A wire network of seven cells at flux 1/5 per square

· · · 1 ·
· · 2 1 3
4 4 2 5 5
4 6 · 7 ·

Equal digits mark the unit squares of one cell, and thin wires follow the cells' outlines. With f = 1/5 flux quanta per square, bound the lowest eigenvalue λ of (−i d/ds − a)², where a is the vector potential along a wire and junctions are Kirchhoff. In a superconductor, λ sets the Little–Parks shift of Tc.

Bounds are rounded outwards (lower ones down, upper ones up). Percentages come from the printed bounds.

From the picture's lower left corner, the junctions are at A(3, 3), B(4, 3), C(2, 2), D(3, 2), E(4, 2), F(5, 2), G(2, 1), H(3, 1), I(4, 1), J(1, 0). A ring of length P whose flux is δ from an integer costs at least (2πδ/P)². Share out each wire's kinetic energy among rings:

cells enclosed | wires | P | flux | level | share | share×level ≥
1 | AB AD BE DE | 6 | 2/5 | 4π²/225 | 1/4 | 0.0438
2 | AC AD CG DH GH | 6 | 2/5 | 4π²/225 | 1/4 | 0.0438
3 | BE BF EF | 4 | 1/5 | π²/100 | 1/2 | 0.0493
4 | CG CJ GJ′ | 8 | 3/5 | π²/100 | 1/2 | 0.0493
5 | DE DH EF FI HI | 6 | 2/5 | 4π²/225 | 1/4 | 0.0438
6 | GJ GJ′ | 4 | 1/5 | π²/100 | 1/2 | 0.0493
7 | HI HI′ | 4 | 1/5 | π²/100 | 1/2 | 0.0493
1, 2, 4, 6 | AB AC BE CJ DE DH GH GJ | 16 | 8/5 | π²/400 | 1/4 | 0.0061
1, 3, 5, 7 | AB AD BF DH FI HI′ | 12 | 6/5 | π²/900 | 1/4 | 0.0027
2, 4, 5, 6 | AC AD CJ DE EF FI GH GJ HI | 16 | 8/5 | π²/400 | 1/4 | 0.0061
1, 2, 3, 5, 7 | AB AC BF CG FI GH HI′ | 14 | 8/5 | 4π²/1225 | 1/4 | 0.0080

No wire's shares may exceed 1 in all, and each wire collects share×level from every ring through it. The phase θ is for later.

wire | cells beside it | ℓ | θ = 2πf∫x dy | share used | cost per probability
AB | 1 | 3 | −2π/5 | 1 | 0.0438 + 0.0061 + 0.0027 + 0.0080 = 0.0606
AC | 2 | 2 | −4π/5 | 1 | 0.0438 + 0.0061 + 0.0061 + 0.0080 = 0.0640
AD | 1, 2 | 1 | −6π/5 | 1 | 0.0438 + 0.0438 + 0.0027 + 0.0061 = 0.0964
BE | 1, 3 | 1 | −8π/5 | 1 | 0.0438 + 0.0493 + 0.0061 = 0.0992
BF | 3 | 2 | −2π | 1 | 0.0493 + 0.0027 + 0.0080 = 0.0600
CG | 2, 4 | 1 | −4π/5 | 1 | 0.0438 + 0.0493 + 0.0080 = 0.1011
CJ | 4 | 5 | 0 | 1 | 0.0493 + 0.0061 + 0.0061 = 0.0615
DE | 1, 5 | 1 | 0 | 1 | 0.0438 + 0.0438 + 0.0061 + 0.0061 = 0.0998
DH | 2, 5 | 1 | −6π/5 | 1 | 0.0438 + 0.0438 + 0.0061 + 0.0027 = 0.0964
EF | 3, 5 | 1 | 0 | 1 | 0.0493 + 0.0438 + 0.0061 = 0.0992
FI | 5 | 2 | −2π | 1 | 0.0438 + 0.0027 + 0.0061 + 0.0080 = 0.0606
GH | 2 | 1 | 0 | 1 | 0.0438 + 0.0061 + 0.0061 + 0.0080 = 0.0640
GJ | 6 | 2 | −4π/5 | 1 | 0.0493 + 0.0061 + 0.0061 = 0.0615
GJ′ | 4, 6 | 2 | −2π/5 | 1 | 0.0493 + 0.0493 = 0.0986
HI | 5, 7 | 1 | 0 | 1 | 0.0438 + 0.0493 + 0.0061 = 0.0992
HI′ | 7 | 3 | 2π/5 | 1 | 0.0493 + 0.0027 + 0.0080 = 0.0600

The cheapest wire bounds the whole, so λ ≥ 0.0600, set by BF and HI′. From above, London's trial state has constant modulus. If its phase winds (0, 0, 0, 1, 1, 0, 0) times around the cells, its loop currents 2πj obey Kirchhoff's equations, with lengths as resistances and winding − flux as the source:

6j₁ − j₂ − j₃ − j₅ = −2/5
−j₁ + 6j₂ − j₄ − j₅ = −2/5
−j₁ + 4j₃ − j₅ = −1/5
−j₂ + 8j₄ − 2j₆ = 1 − 3/5
−j₁ − j₂ − j₃ + 6j₅ − j₇ = 1 − 2/5
−2j₄ + 4j₆ = −1/5
−j₅ + 4j₇ = −1/5

Thus j ≈ (−0.0757, −0.0633, −0.0534, 0.0338, 0.0622, −0.0331, −0.0345), and Σj×(right side) ≈ 0.13064. Times 4π², over the total length 29, this gives λ ≤ 0.1779. The windings (1, 0, 0, 1, 0, 0, 0) give the next-lowest value, 0.1986.

Solving on each wire gives an exact count. The levels below k² number Σ⌊kℓ/π⌋ plus the negative pivots of the Hermitian matrix with diagonal Σ cot kℓ and off-diagonals −Σexp(iθ)/sin kℓ.

Here every kℓ is below π, so only the pivots count.

k | pivots, A to J | count
0.3546 | 4.42, 4.13, 3.09, 5.72, 5.05, 2.36, 4.85, 5.56, 1.78, 0.0014 | 0
0.3547 | 4.42, 4.12, 3.09, 5.72, 5.05, 2.35, 4.85, 5.55, 1.78, −0.0011 | 1

The count gives 0.125741 ≤ λ ≤ 0.125813. The rings reach 48% of that upper bound, and London's exceeds it by 41%.

The three methods at this and other fields:

flux f | rings' bound, best shares | λ | London's bound | windings
1/12 | 0.0345 | 0.0682 to 0.0683 | 0.0707 | (0, 0, 0, 0, 0, 0, 0)
1/6 | 0.0653 | 0.138 to 0.139 | 0.174 | (0, 0, 0, 1, 1, 0, 0)
1/5 | 0.0616 | 0.125741 to 0.125813 | 0.178 | (0, 0, 0, 1, 1, 0, 0)
1/4 | 0.0593 | 0.112 to 0.113 | 0.192 | (1, 0, 0, 1, 1, 0, 0)
1/3 | 0.0525 | 0.133 to 0.134 | 0.188 | (1, 1, 0, 1, 1, 0, 0)
5/12 | 0.0444 | 0.146 to 0.147 | 0.223 | (1, 1, 0, 1, 1, 0, 0)
1/2 | 0.0685 | 0.133 to 0.134 | 0.272 | (1, 1, 0, 2, 1, 0, 1)